Which excitation classes a density-matrix bound needs: HBeBH₂, (6e, 9o)

The model geometry is planar C2v, with these bond lengths in Å: Be–B 1.89; Be–H1 1.35; B–H2, B–H3 1.21. Angles: B–Be–H1 180°, H2–B–Be 123°. H is the Coulomb Hamiltonian of 6 electrons in the 9 natural orbitals of a ¹A₁ CASSCF/cc-pVDZ solution, with 3 inner orbitals (3 a₁) kept full. This finite model is defined by its integrals in double precision, and its lower bounds say nothing about the continuum.

Orbitals (C2v labels; main atomic weights; outer means beyond the valence shells):
1 (b₂): σ(B–H); B 2p 50%, H2/H3 1s 49%
2 (a₁): σ(B–H); H2/H3 1s 50%, B 2s 25%
3 (a₁): σ(Be–H1); H1 1s 70%, Be 2s 20%
4 (a₁): σ*(B–H); H2/H3 1s 40%, B 2s 34%
5 (b₂): σ*(B–H); H2/H3 1s 50%, B 2p 46%
6 (a₁): σ*(Be–H1); Be 2s 30%, Be 2p 27%, H1 1s 23%
7 (b₂), 8 (b₁): partly outer
9 (b₁): B 2pπ

The determinant Φ with occupations |222000000⟩ lies at −41.0003 hartree. E is H's lowest singlet eigenvalue, in millihartree (mEh) from there, and −E will be called the correlation energy. If operators are sorted by whether each index is filled or empty in Φ, which classes tighten the lower bound?

Energy bounds are rounded outwards (lower ones down, upper ones up). The gaps and percentages that follow come from the printed numbers.

⟨H⟩ is linear in the one- and two-electron density matrices (the moments), so its minimum under conditions that every state obeys is a lower bound, here certified in interval arithmetic. The minimizing moments are called the optimum. With annihilators a, occupations n = a†a and their total N, ⟨B†B⟩ ≥ 0 for any linear combination B of monomials aa (D), a†a† (Q) or a†a (G). For aaa (T1) or a†aa (T2), the three-electron terms cancel in ⟨B†B + BB†⟩ ≥ 0. The moments are spin-invariant, and obey the sum rules ⟨X(N − 6)⟩ = ⟨XS_z⟩ = 0 for X = 1 or a†a.

Full CI (684 ¹A₁ functions) gives a state Ψ with the leading weights |222000000⟩ 0.964, |112110000⟩ 0.0062, |220002000⟩ 0.0053, |220000200⟩ 0.0040, |220000020⟩ 0.0040, |022020000⟩ 0.0036 and occupations 1.980, 1.979, 1.967, 0.018, 0.016, 0.016, 0.008, 0.008, 0.007. Ψ proves E ≤ −57.8665 and is numerically exact, so a lower bound's gap to that is its own slack. DQG gives E ≥ −59.798 in 0.8 s, a gap of 1.9315 mEh, or 3.3% of the correlation energy.

Write o for an annihilator on the filled orbitals 1, 2 and 3, and v for one on the empty 4, 5, 6, 7, 8 and 9. The column Φ has ⟨B†B⟩, or ⟨B†B + BB†⟩, in Φ for a monomial B on distinct spin orbitals. Moments are uncertified. Barring one class of monomials from the B of DQG gives:
class | monomials | Φ | E ≥ without it | factor on the gap
oo (D) | C(6,2) = 15 | 1 | −66.45 | ×4.44
ov (D) | 6×12 = 72 | 0 | −62.07 | ×2.18
vv (D) | C(12,2) = 66 | 0 | −67.46 | ×4.97
o†o† (Q) | C(6,2) = 15 | 0 | −61.11 | ×1.68
o†v† (Q) | 6×12 = 72 | 0 | −59.94 | ×1.07
v†v† (Q) | C(12,2) = 66 | 1 | −61.11 | ×1.68
o†o (G) | 6×6 = 36 | 0 | −76.27 | ×9.53
o†v (G) | 6×12 = 72 | 0 | −84.4 | ×13.7
v†o (G) | 12×6 = 72 | 1 | −82.3 | ×12.7
v†v (G) | 12×12 = 144 | 0 | −69.49 | ×6.02

Without vv, the optimum violates D, for example on orbitals 2 [σ(B–H)] and 9 [B 2pπ]. Take B₁ = a₂↓a₂↑ and B₂ = a₉↓a₉↑.
rounded mean of | Ψ | optimum
B₁†B₁ = n₂↑n₂↓ | 0.986 | 0.985
B₂†B₂ = n₉↑n₉↓ | 0.003 | 0.001
B₁†B₂ = a†₂↑a†₂↓a₉↓a₉↑ | −0.055 | −0.081
For B = B₁ + 8B₂, the last column gives ⟨B†B⟩ = 0.985 + 64×0.001 − 16×0.081 = −0.247, against 0.298 in Ψ.

Without o†o†, the optimum violates Q, for example on orbitals 1 [σ(B–H)] and 5 [σ*(B–H)]. Take B₁ = a†₅↑a†₅↓ and B₂ = a†₁↑a†₁↓.
rounded mean of | Ψ | optimum
B₁†B₁ = (1−n₅↑)(1−n₅↓) = 1 − n₅↑ − n₅↓ + n₅↑n₅↓ | 0.9881 | 0.9883
B₂†B₂ = (1−n₁↑)(1−n₁↓) = 1 − n₁↑ − n₁↓ + n₁↑n₁↓ | 0.0061 | 0.0030
B₁†B₂ = a₅↓a₅↑a†₁↑a†₁↓ = a†₁↑a†₁↓a₅↓a₅↑ | −0.0602 | −0.0734
In the last column the cross term's size exceeds the Cauchy–Schwarz limit √(0.9883×0.0030) = 0.0545. For B = B₁ + 10B₂, ⟨B†B⟩ = 0.9883 + 100×0.0030 − 20×0.0734 = −0.1797, against 0.3941 in Ψ.

Without o†v, the optimum violates G, for example on orbitals 1, 2 [σ(B–H)], 3 [σ(Be–H1)] and 7 [partly outer]. Take B₁ = a†₁↑a₇↑ and B₂ = a†₂↑a₃↑.
rounded mean of | Ψ | optimum
B₁†B₁ = (1−n₁↑)n₇↑ = n₇↑ − n₁↑n₇↑ | 0.000 | 0.004
B₂†B₂ = (1−n₂↑)n₃↑ = n₃↑ − n₂↑n₃↑ | 0.010 | 0.002
B₁†B₂ = a†₇↑a₁↑a†₂↑a₃↑ = −a†₂↑a†₇↑a₃↑a₁↑ | 0.000 | 0.010
In the last column the cross term's size exceeds the Cauchy–Schwarz limit √(0.004×0.002) = 0.003. For B = B₁ − B₂, ⟨B†B⟩ = 0.004 + 0.002 − 2×0.010 = −0.014, against 0.010 in Ψ.

Now add one three-index class to DQG. An eigenvalue is the least value of a condition's mean square over B with coefficients of norm 1, here at the DQG optimum (– if above −10⁻⁵).
class | monomials | Φ | eigenvalue | E ≥ | gap closed
ooo (T1) | C(6,3) = 20 | 1 | – | −59.798 | 0%
oov (T1) | C(6,2)×12 = 180 | 0 | −0.00073 | −59.741 | 3.0%
ovv (T1) | 6×C(12,2) = 396 | 0 | −0.0010 | −59.455 | 18%
vvv (T1) | C(12,3) = 220 | 1 | – | −59.798 | 0%
o†oo (T2) | 6×C(6,2) = 90 | 0 | −0.0022 | −59.708 | 4.7%
o†ov (T2) | 6×6×12 = 432 | 0 | −0.0023 | −59.059 | 38%
o†vv (T2) | 6×C(12,2) = 396 | 1 | – | −59.798 | 0%
v†oo (T2) | 12×C(6,2) = 180 | 1 | – | −59.798 | 0%
v†ov (T2) | 12×6×12 = 864 | 0 | −0.0012 | −59.289 | 26%
v†vv (T2) | 12×C(12,2) = 792 | 0 | −0.0017 | −59.581 | 11%

Within o†ov, the DQG optimum violates T2, for example on orbitals 1, 2 [σ(B–H)] and 4, 5 [σ*(B–H)]. Take B₁ = a†₂↓a₄↓a₁↑ and B₂ = a†₂↓a₅↓a₂↑ (braces are anticommutators).
rounded mean of | Ψ | DQG
{B₁†, B₁} = n₁↑(1−n₂↓)n₄↓ + (1−n₁↑)n₂↓(1−n₄↓) = n₂↓ − n₁↑n₂↓ + n₁↑n₄↓ − n₂↓n₄↓ | 0.0068 | 0.0077
{B₂†, B₂} = n₂↑(1−n₂↓)n₅↓ + (1−n₂↑)n₂↓(1−n₅↓) | 0.0033 | 0.0011
{B₁†, B₂} = [(1−n₂↓) + n₂↓]a†₁↑a†₄↓a₅↓a₂↑ = a†₁↑a†₄↓a₅↓a₂↑ | 0.0042 | 0.0047
In the last column the cross term's size exceeds the Cauchy–Schwarz limit √(0.0077×0.0011) = 0.0029. For B = B₁ − 2B₂, ⟨B†B + BB†⟩ = 0.0077 + 4×0.0011 − 4×0.0047 = −0.0067, against 0.0032 in Ψ. Alone, this 2×2 block gives E ≥ −59.641, closing 8.1% of the gap.

Two classes in the same B also bring their cross terms. The best six of the 21 pairs within T1 or T2:
pair | their separate shares | E ≥ | gap closed
o†ov with v†vv | 38% and 11% | −58.479 | 68%
o†ov with v†ov | 38% and 26% | −58.538 | 65%
o†oo with v†ov | 4.7% and 26% | −58.799 | 52%
o†ov with v†oo | 38% and 0% | −58.901 | 46%
o†vv with v†ov | 0% and 26% | −58.949 | 44%
o†oo with o†ov | 4.7% and 38% | −59.029 | 40%

Across o†ov and v†vv, the DQG optimum violates T2, for example on orbitals 1, 2 [σ(B–H)] and 4, 5 [σ*(B–H)]. Take B₁ = n₂↑a₅↑, B₂ = n₂↓a₅↑, B₃ = a†₂↓a₄↑a₁↓ and B₄ = a†₄↓a₅↓a₄↑, with {B₁†, B₃} = {B₁†, B₄} = {B₂†, B₄} = 0.
rounded mean of | Ψ | DQG
{B₁†, B₁} = n₂↑n₅↑ + n₂↑(1−n₅↑) = n₂↑ | 0.98937 | 0.98939
{B₂†, B₂} = n₂↓n₅↑ + n₂↓(1−n₅↑) | 0.98937 | 0.98939
{B₃†, B₃} = n₁↓(1−n₂↓)n₄↑ + (1−n₁↓)n₂↓(1−n₄↑) | 0.00993 | 0.00963
{B₄†, B₄} = n₄↑(1−n₄↓)n₅↓ + (1−n₄↑)n₄↓(1−n₅↓) | 0.00814 | 0.00754
{B₁†, B₂} = n₂↑n₂↓n₅↑ + n₂↑n₂↓(1−n₅↑) = n₂↑n₂↓ | 0.98566 | 0.98800
{B₂†, B₃} = −a†₂↓a†₅↑a₂↓a†₂↓a₄↑a₁↓ = −a†₂↓a†₅↑a₄↑a₁↓ | −0.00419 | −0.00473
{B₃†, B₄} = −[n₄↑ + (1−n₄↑)]a†₁↓a†₄↓a₅↓a₂↓ = −a†₁↓a†₄↓a₅↓a₂↓ | −0.00481 | −0.00504
For B = 3B₁ − 3B₂ − 2B₃ − B₄, the last column gives ⟨B†B + BB†⟩ = 9×0.98939 + 9×0.98939 + 4×0.00963 + 0.00754 − 18×0.98800 − 12×0.00473 − 4×0.00504 = −0.00584, against 0.04512 in Ψ. Alone, this 4×4 block gives E ≥ −59.787, closing 0.6% of the gap.

Across o†ov and v†ov, the DQG optimum violates T2, for example on orbitals 1, 2 [σ(B–H)], 7, 8 [partly outer] and 9 [B 2pπ]. Take B₁ = a†₂↓a₉↓a₁↑, B₂ = a†₇↑a₈↑a₂↑ and B₃ = a†₁↓a₉↓a₂↑, with {B₁†, B₂} = 0.
rounded mean of | Ψ | DQG
{B₁†, B₁} = n₁↑(1−n₂↓)n₉↓ + (1−n₁↑)n₂↓(1−n₉↓) = n₂↓ − n₁↑n₂↓ + n₁↑n₉↓ − n₂↓n₉↓ | 0.00877 | 0.00837
{B₂†, B₂} = n₂↑(1−n₇↑)n₈↑ + (1−n₂↑)n₇↑(1−n₈↑) | 0.00410 | 0.00342
{B₃†, B₃} = (1−n₁↓)n₂↑n₉↓ + n₁↓(1−n₂↑)(1−n₉↓) | 0.00417 | 0.00324
{B₁†, B₃} = −[n₉↓ + (1−n₉↓)]a†₁↑a†₁↓a₂↓a₂↑ = −a†₁↑a†₁↓a₂↓a₂↑ | −0.00512 | −0.00497
{B₂†, B₃} = −[n₂↑ + (1−n₂↑)]a†₁↓a†₈↑a₉↓a₇↑ = −a†₁↓a†₈↑a₉↓a₇↑ | 0.00000 | 0.00118
For B = 3B₁ − 2B₂ + 5B₃, the last column gives ⟨B†B + BB†⟩ = 9×0.00837 + 4×0.00342 + 25×0.00324 − 30×0.00497 − 20×0.00118 = −0.00269, against 0.04598 in Ψ. Alone, this 3×3 block gains next to nothing.

From the best pair, classes are added according to the eigenvalue that they expose at the last optimum.
added | eigenvalue | spin-adapted operators | E ≥ | gap over −E | DQG gap closed | seconds
o†ov, v†vv | −0.0026 | 468 | −58.479 | 1.1% | 68% | 1.9
v†oo | −0.0032 | 540 | −58.158 | 0.50% | 85% | 1.9
v†ov | −0.00043 | 864 | −57.9509 | 0.15% | 96% | 5.0
o†oo | −0.00005 | 900 | −57.9220 | 0.096% | 97% | 6.0
o†vv | −0.00008 | 1053 | −57.8779 | 0.020% | 99.4% | 9.5
ooo, oov, ovv, vvv | not calculated | 1377 | −57.8768 | 0.018% | 99.5% | 11

With 34% of the operators, o†ov and v†vv bring 69% of what all of T1 and T2 bring.